Symmetry sectors of hard-core bosons on a bow tie

The bonds ⟨ij⟩ are 1–2, 1–3, 2–3, 3–4, 3–5, 4–5. N bosons, at most one to a site, have H = Σ [V nᵢnⱼ + t(bᵢ†bⱼ + bⱼ†bᵢ)]. Enclose the lowest eigenvalue E₀, and find its symmetry, for
  (a) N = 3; t = 3; V = 8
  (b) N = 3; t = 1; V = −1
  (c) N = 3; t = 1; V = 6 on 1–2, 4–5 and −4 elsewhere

Bounds are rounded outwards (lower ones down, upper ones up), and the distance from E₀ to the levels of any other sector is rounded down.

(a) Split the 10 states by their signs under the site swap (1 2)(4 5) and the site swap (1 4)(2 5). In a sector, the amplitudes of a few configurations fix the rest, and each row below gives Hψ at one of them.

Sector (+ +), on 11100, 11010, 10110, 10101: [[24, 6, 0, 0], [3, 11, 3, 3], [0, 6, 16, 6], [0, 6, 6, 16]]. Its characteristic polynomial is x⁴ − 67x³ + 1550x² − 14348x + 45480 = (x − 10)(x³ − 57x² + 980x − 4548). At x = 7.4 − u, x³ − 57x² + 980x − 4548 is −(u³ + 34.8u² + 300.68u + 12.096), which has no zero for u ≥ 0, and at x = 7.5 it has the other sign, 17.625. The factor x − 10 vanishes at 10. So the lowest root lies between 7.4 and 7.5.

Sector (+ −), on 11100, 11010: [[24, 6], [3, 11]]. Each diagonal entry, less the sizes of the rest of its row, gives the start of a Gershgorin disc: 18, 8. So no level is below 8.

Sector (− +), on 11010, 10110: [[5, 3], [6, 16]]. Its polynomial is x² − 21x + 62. The lowest root is 21/2 − √193/2 ≈ 3.5538.

Sector (− −), on 11010, 10101: [[5, −3], [−6, 16]]. Its polynomial is that of (− +).

So E₀ = 21/2 − √193/2 ≈ 3.5538, in sectors (− +) and (− −). Every level of the other sectors is at least 3.84 higher. A bound from the fully symmetric sector alone would have been false.

(b) Split the 10 states by their signs under the site swap (1 2)(4 5) and the site swap (1 4)(2 5).

Sector (+ +), on 11100, 11010, 10110, 10101: [[−3, 2, 0, 0], [1, 0, 1, 1], [0, 2, −2, 2], [0, 2, 2, −2]]. Its polynomial is x⁴ + 7x³ + 6x² − 36x − 48 = (x + 4)(x³ + 3x² − 6x − 12). At x = −4 − u, x³ + 3x² − 6x − 12 is −(u³ + 9u² + 18u + 4). The lowest root is −4.

Sector (+ −), on 11100, 11010: [[−3, 2], [1, 0]]. Its polynomial is x² + 3x − 2. The lowest root is −3/2 − √17/2 ≈ −3.5616.

Sector (− +), on 11010, 10110: [[−2, 1], [2, −2]]. Its polynomial is x² + 4x + 2. The lowest root is −2 − √2 ≈ −3.4142.

Sector (− −), on 11010, 10101: [[−2, −1], [−2, −2]]. Its polynomial is that of (− +).

So E₀ = −4, in sector (+ +). Every level of the other sectors is at least 0.43 higher.

(c) Split the 10 states by their signs under the site swap (1 2)(4 5) and the site swap (1 4)(2 5).

Sector (+ +), on 11100, 11010, 10110, 10101: [[−2, 2, 0, 0], [1, 7, 1, 1], [0, 2, −8, 2], [0, 2, 2, −8]]. Its polynomial is x⁴ + 11x³ − 40x² − 604x − 1040 = (x + 10)(x³ + x² − 50x − 104). At x = −7 − u, x³ + x² − 50x − 104 is −(u³ + 20u² + 83u + 48). The lowest root is −10.

Sector (+ −), on 11100, 11010: [[−2, 2], [1, 7]]. Gershgorin's discs start at −4, 6. So no level is below −4.

Sector (− +), on 11010, 10110: [[5, 1], [2, −8]]. Its polynomial is x² + 3x − 42. The lowest root is −3/2 − √177/2 ≈ −8.1521.

Sector (− −), on 11010, 10101: [[5, −1], [−2, −8]]. Its polynomial is that of (− +).

So E₀ = −10, in sector (+ +). Every level of the other sectors is at least 1.84 higher.